Building Bazley's bound for ¹A₁, ³A₁ and ³E in LiH₅⁶⁺ (regular octahedron, R = 3 bohr)

Two electrons move in the continuum around fixed nuclei: Li and H(1) are the poles of a regular octahedron with every edge R, and H(2), H(3), H(4) and H(5) go round its equator, where R = 3. In atomic units Ĥ = h₁ + h₂ + 1/r₁₂, with h = −∇²/2 − 3/r_Li − 1/r_H(1) − 1/r_H(2) − 1/r_H(3) − 1/r_H(4) − 1/r_H(5). Energies omit the nuclear repulsion, 8·1/3 + 4·3/3 + 2·1/4.243 + 3/4.243 ≈ 7.845. The point group is C4v, with Li at (0, 0, 1.59), H(1) at (0, 0, −2.65) and H(2) at (2.12, 0, −0.53) and the others placed by symmetry. In each of the sectors ¹A₁ (totally symmetric), ³A₁ and ³E (transforming like x), the levels are E₀ ≤ E₁ ≤ …, with each multiplet counted once. Which configurations carry the lower bound on E₀?

Bounds are rounded outwards (lower ones down, upper ones up). Gaps and percentages come from the printed numbers.

The states of h below −1.39 are counted by the eigenvalues above 1 of its Birman–Schwinger kernel. Expanding that in 1710 Sturmians, with a bound on the rest, shows that eigenvalue number 27 is at most 0.987, so there are only 26: 9×a₁ + 6×e + 3×b₁ + 2×b₂. Gaussian orbitals |i⟩ approximate those, and 4×a₁ + 2×e + b₁ more, marked °, allow for correlation. Bounds on their residuals prove h ≥ Σ eᵢ|i⟩⟨i| − 1.39(1 − P), where P projects on all 35. These are the main ones used below, with their radius about the centre of charge, their mean inverse distance from each kind of centre (which shows where they sit) and their e:

orbital | √⟨r²⟩ | ⟨1/r_Li⟩ | ⟨1/r_H(1)⟩ | ⟨1/r_H(2)⟩ | e
1a₁ | 1.67 | 3.00 | 0.24 | 0.34 | −6.079
2a₁ | 1.70 | 0.57 | 0.39 | 0.48 | −3.235
1e | 2.08 | 0.55 | 0.30 | 0.46 | −2.872
3a₁ | 2.33 | 0.48 | 0.78 | 0.38 | −2.613
4a₁ | 2.7 | 0.72 | 0.24 | 0.33 | −2.444
2e | 2.4 | 0.63 | 0.30 | 0.42 | −2.439
5a₁ | 2.7 | 0.53 | 0.55 | 0.42 | −2.241
3e | 3.0 | 0.34 | 0.41 | 0.37 | −1.791
4e | 3.3 | 0.38 | 0.28 | 0.32 | −1.745
6e | 4.0 | 0.35 | 0.24 | 0.27 | −1.448
10a₁° | 2.7 | 0.98 | 0.73 | 0.42 | −1.179
11a₁° | 2.7 | 1.08 | 0.87 | 0.33 | −1.128
7e° | 2.5 | 0.90 | 0.27 | 0.54 | −1.080
12a₁° | 2.8 | 0.69 | 0.44 | 0.67 | −0.724
13a₁° | 2.8 | 1.90 | 0.91 | 0.33 | −0.431

Without repulsion a configuration has its bare energy, the sum of its e. A state with an electron outside P is only known to lie above −6.079 − 1.39 = −7.469, a ceiling on every bound from these orbitals. Bazley's projection restores part of the repulsion: by Cauchy–Schwarz, 1/r₁₂ is at least the operator that is (Q r₁₂ Q)⁻¹ on a set Q of configurations and 0 elsewhere, so that replacement lowers every level. A bound is set either by an eigenvalue of the matrix inside Q or by something left outside. Q starts from the lowest configuration. Each later step adds the lowest one outside if that holds the bound down, and otherwise the one that gains most at that step. The first few give a certificate: with their bare energies D on a diagonal and a rounded matrix M ≥ Q r₁₂ Q, completing squares in D + M⁻¹ − x leaves as many negative ones as there are eigenvalues below x. That is done with the exact M⁻¹ and shown rounded, without terms under 0.0005, and rounding M and x can leave it a little below the table's row for the same configurations. The conclusions use each table's last row, and not these short certificates.

¹A₁ has 13·14/2 (a₁⊗a₁) + 8·9/2 (e⊗e) + 4·5/2 (b₁⊗b₁) + 2·3/2 (b₂⊗b₂) = 140 configurations. From above, 64 correlated Gaussians give −10.4319, which leaves 1.7261 to recover from bare (1a₁)².

added to Q | its bare energy | bound set by | E₀ ≥ | recovered
(1a₁)² | −6.079 − 6.079 = −12.158 | Q's matrix | −10.789 | 79.3%
1a₁ 4a₁ | −6.079 − 2.444 = −8.523 | Q's matrix | −10.779 | 79.9%
1a₁ 5a₁ | −6.079 − 2.241 = −8.320 | Q's matrix | −10.764 | 80.8%
1a₁ 13a₁° | −6.079 − 0.431 = −6.510 | Q's matrix | −10.750 | 81.6%
1a₁ 10a₁° | −6.079 − 1.179 = −7.258 | Q's matrix | −10.737 | 82.3%
1a₁ 12a₁° | −6.079 − 0.724 = −6.803 | Q's matrix | −10.724 | 83.1%
1a₁ 2a₁ | −6.079 − 3.235 = −9.314 | Q's matrix | −10.711 | 83.8%
all 140 |  | Q's matrix | −10.592 | 90.7%

For the first three, with x = −10.766:

rows of M | rows of M⁻¹, to four decimals | diagonal of D + M⁻¹ − x
0.731  −0.117  −0.135 | 1.3987  0.1023  0.0775 | 0.0067
−0.117  1.945  −0.455 | 0.1023  0.5403  0.0855 | 2.7833
−0.135  −0.455  3.037 | 0.0775  0.0855  0.3455 | 2.7915

The quadratic form is about 2.792(v₃ + 0.028v₁ + 0.031v₂)² + 2.781(v₂ + 0.036v₁)² + 0.0009v₁². Outside Q nothing is below 1a₁ 2a₁ at −9.314, so E₀ ≥ −10.766, against the table's −10.764.

³A₁ has 13·12/2 (a₁⊗a₁) + 8·7/2 (e⊗e) + 4·3/2 (b₁⊗b₁) + 2·1/2 (b₂⊗b₂) = 113 configurations. From above, 128 correlated Gaussians give −8.8476, which leaves 0.4664 to recover from bare 1a₁ 2a₁.

added to Q | its bare energy | bound set by | E₀ ≥ | recovered
1a₁ 2a₁ | −6.079 − 3.235 = −9.314 | Q's matrix | −8.885 | 92.0%
1a₁ 3a₁ | −6.079 − 2.613 = −8.692 | Q's matrix | −8.875 | 94.1%
1a₁ 5a₁ | −6.079 − 2.241 = −8.320 | Q's matrix | −8.871 | 95.0%
1a₁ 4a₁ | −6.079 − 2.444 = −8.523 | Q's matrix | −8.869 | 95.4%
2a₁ 4a₁ | −3.235 − 2.444 = −5.679 | Q's matrix | −8.867 | 95.8%
2a₁ 10a₁° | −3.235 − 1.179 = −4.414 | Q's matrix | −8.867 | 95.8%
2a₁ 11a₁° | −3.235 − 1.128 = −4.363 | Q's matrix | −8.866 | 96.1%
all 113 |  | Q's matrix | −8.858 | 97.8%

For the first three, with x = −8.874:

rows of M | rows of M⁻¹, to four decimals | diagonal of D + M⁻¹ − x
2.34  −0.67  −0.29 | 0.4669  0.1098  0.0654 | 0.0269
−0.67  3.20  −0.59 | 0.1098  0.3498  0.0779 | 0.5318
−0.29  −0.59  3.06 | 0.0654  0.0779  0.3480 | 0.9020

The quadratic form is about 0.902(v₃ + 0.073v₁ + 0.086v₂)² + 0.525(v₂ + 0.198v₁)² + 0.0015v₁². Outside Q nothing is below 1a₁ 4a₁ at −8.523, so E₀ ≥ −8.874, against the table's −8.871.

³E has 13·8 (a₁⊗e) + 8·4 (e⊗b₁) + 8·2 (e⊗b₂) = 152 configurations. From above, 128 correlated Gaussians give −8.4945, which leaves 0.4565 to recover from bare 1a₁ 1e.

added to Q | its bare energy | bound set by | E₀ ≥ | recovered
1a₁ 1e | −6.079 − 2.872 = −8.951 | Q's matrix | −8.521 | 94.2%
1a₁ 4e | −6.079 − 1.745 = −7.824 | 1a₁ 2e | −8.518 | 94.9%
1a₁ 2e | −6.079 − 2.439 = −8.518 | Q's matrix | −8.516 | 95.3%
1e 4a₁ | −2.872 − 2.444 = −5.316 | Q's matrix | −8.514 | 95.7%
2a₁ 2e | −3.235 − 2.439 = −5.674 | Q's matrix | −8.514 | 95.7%
1a₁ 6e | −6.079 − 1.448 = −7.527 | Q's matrix | −8.513 | 95.9%
1a₁ 7e° | −6.079 − 1.080 = −7.159 | Q's matrix | −8.513 | 95.9%
all 152 |  | Q's matrix | −8.507 | 97.3%

For the first three, with x = −8.518:

rows of M | rows of M⁻¹, to four decimals | diagonal of D + M⁻¹ − x
2.33  −0.36  −0.70 | 0.4747  0.0357  0.1331 | 0.0417
−0.36  3.30  0.40 | 0.0357  0.3120  −0.0418 | 1.0060
−0.70  0.40  2.39 | 0.1331  −0.0418  0.4644 | 0.4644

The quadratic form is about 1.006(v₂ + 0.035v₁ − 0.042v₃)² + 0.463(v₃ + 0.291v₁)² + 0.0013v₁². Outside Q nothing is below 1a₁ 3e at −7.870, so E₀ ≥ −8.518, against the table's −8.516.

Taking out of the full Q every configuration with an orbital of one symmetry lowers the bounds by:

orbitals | ¹A₁ | ³A₁ | ³E
a₁ | 1.566 (to bare (1a₁)²) | 0.456 (to bare 1a₁ 2a₁) | 0.444 (to bare 1a₁ 1e)
e | 0.032 | 0.003 | 0.444 (to bare 1a₁ 1e)
b₁ | under 0.001 | under 0.001 | 0.001
b₂ | under 0.001 | under 0.001 | under 0.001

The full bounds took 55 s. In the vector that attains each (uncertified), the slack comes from the projected repulsion and from replacing h by e. Those two parts reach from the unrounded bound up to that vector's own true energy, and so need not add up to the gap to the Gaussians' upper bound. That gap is also given relative to the ionization energy (the ion's ground energy, from a separate trial function, less this level's upper bound: −6.073 + 10.431 = 4.358 for ¹A₁, −6.073 + 8.847 = 2.774 for ³A₁, −6.073 + 8.494 = 2.421 for ³E).

sector | leading weights | true − projected repulsion | ⟨h₁ + h₂⟩ − bare | gap
¹A₁ | (1a₁)² 0.979, 1a₁ 2a₁ 0.0058 | 1.6449 − 1.4842 = 0.1607 | 0.0208 | 0.1601 (3.7%)
³A₁ | 1a₁ 2a₁ 0.944, 1a₁ 3a₁ 0.047, 1a₁ 5a₁ 0.0037 | 0.4207 − 0.4182 = 0.0025 | 0.0083 | 0.0104 (0.37%)
³E | 1a₁ 1e 0.900, 1a₁ 2e 0.095, 1a₁ 4e 0.0024 | 0.4036 − 0.3985 = 0.0051 | 0.0079 | 0.0125 (0.52%)